The transverse-field Ising model on an 8-site fragment of the face-centred cubic lattice, at Γ = 1

With Pauli matrices on 8 sites, H = C − Γ Σ Xᵢ and C = Σ J ZᵢZⱼ over 14 bonds:
J = −1 on 1–2, 1–3, 1–4, 1–5, 2–4, 2–5, 2–6, 3–5, 3–8, 4–5, 4–6, 4–7, 5–8, 6–7
Bound the lowest energy E₀.

Bounds are rounded outwards (lower ones down, upper ones up), and the values g(b) are rounded down before they are summed. Errors come from the printed bounds.

C is least, −14, in 2 configurations, such as all up. So −14 − 8×1 = −22 ≤ E₀ ≤ −14. Give each site half of its bonds' energy, of size at most ½Σ|J|. Xᵢ anticommutes with that, so E₀ ≥ −2×√(1² + 1²) − 2×√(1² + 1.5²) − 2×√(1² + 2²) − 2×√(1² + 2.5²) ≥ −16.292.

No off-diagonal element is positive, so E₀ ≥ min Hψ/ψ over configurations, for any ψ > 0 (Barta). Take ψ = r^(C/2) with r = 0.652. If flipping site i raises C by 2bᵢ, then Hψ/ψ = Σ g(bᵢ) with g(b) = −b/2 − 0.652ᵇ, which is at least −2.618 at b = 5, −2.181 at 4, −1.778 at 3, −1.426 at 2, −1.152 at 1, −1 at 0, −1.034 at −1, −1.353 at −2, −2.108 at −3, −3.534 at −4, −5.988 at −5. The worst configuration at each value of C:
C | configurations | down spins of the worst | Hψ/ψ
−14 | 2 | {} | 2g(5) + 2g(4) + 2g(3) + 2g(2) ≥ −16.006
−10 | 4 | {7} | g(5) + 2g(4) + 2g(3) + g(2) + g(1) + g(−2) ≥ −14.467
−8 | 8 | {3} | g(5) + g(4) + 2g(3) + 2g(2) + g(0) + g(−3) ≥ −14.315
−6 | 12 | {1} | 3g(3) + 3g(2) + g(1) + g(−4) ≥ −14.298
−4 | 24 | {4} | 2g(3) + 3g(2) + g(1) + g(0) + g(−5) ≥ −15.974
−2 | 32 | {2,7} | 2g(3) + 2g(2) + g(1) + g(−1) + g(−2) + g(−4) ≥ −13.481
0 | 56 | {5,7} | 2g(2) + 3g(1) + g(0) + g(−2) + g(−5) ≥ −14.649
2 | 66 | {3,4} | g(2) + 2g(1) + 3g(0) + g(−3) + g(−5) ≥ −14.826
4 | 40 | {2,3,7} | 2g(1) + 2g(0) + g(−1) + g(−2) + g(−3) + g(−4) ≥ −12.333
6 | 12 | {2,3,4} | 2g(0) + 2g(−1) + 2g(−2) + 2g(−3) ≥ −10.99
So Barta's bound is E₀ ≥ −16.006.

The eigenvector certifies −15.28193 ≤ E₀ ≤ −15.28192. It has mean X ≈ 0.32, and weight ≈ 0.79 on the 2 minima of C. Optimized Barta and Rayleigh bounds, with sizes counted after symmetry, and errors from that upper end relative to the 1.28192 that it gains below −14:
  log ψ ∝ C (1 parameter): −15.998 (56%) and −15.032 (19%)
  a weight per bond (8 parameters): −15.571 (23%) and −15.090 (15%)
  + ZᵢZⱼ at distance 2 (13 parameters): −15.424 (11%) and −15.217 (5.1%)
  + all ZᵢZⱼ (16 parameters): −15.391 (8.5%) and −15.229 (4.1%)
  + any function of each bᵢ (22 parameters): −15.302 (1.6%) and −15.2774 (0.35%)
Minimizing ⟨H⟩ subject only to ⟨O†O⟩ ≥ 0 needs no enumeration. It gives −15.477 (15%; 52 moments) with O spanned by 1 and single Paulis, −15.477 (15%; 118 moments) with bond ZZ too and −15.2892 (0.57%; 708 moments, 0.3 s) with all bond strings.

The two simple lower bounds at other fields, each retuned:
Γ | anticommutation ≥ | r | Barta ≥ | E₀ ≤
0.25 | −14.16 | 0.49 | −14.23 | −14.08
3 | −28.06 | 0.8313 | −26.85 | −25.72
10 | −81.34 | 0.9489 | −80.70 | −80.38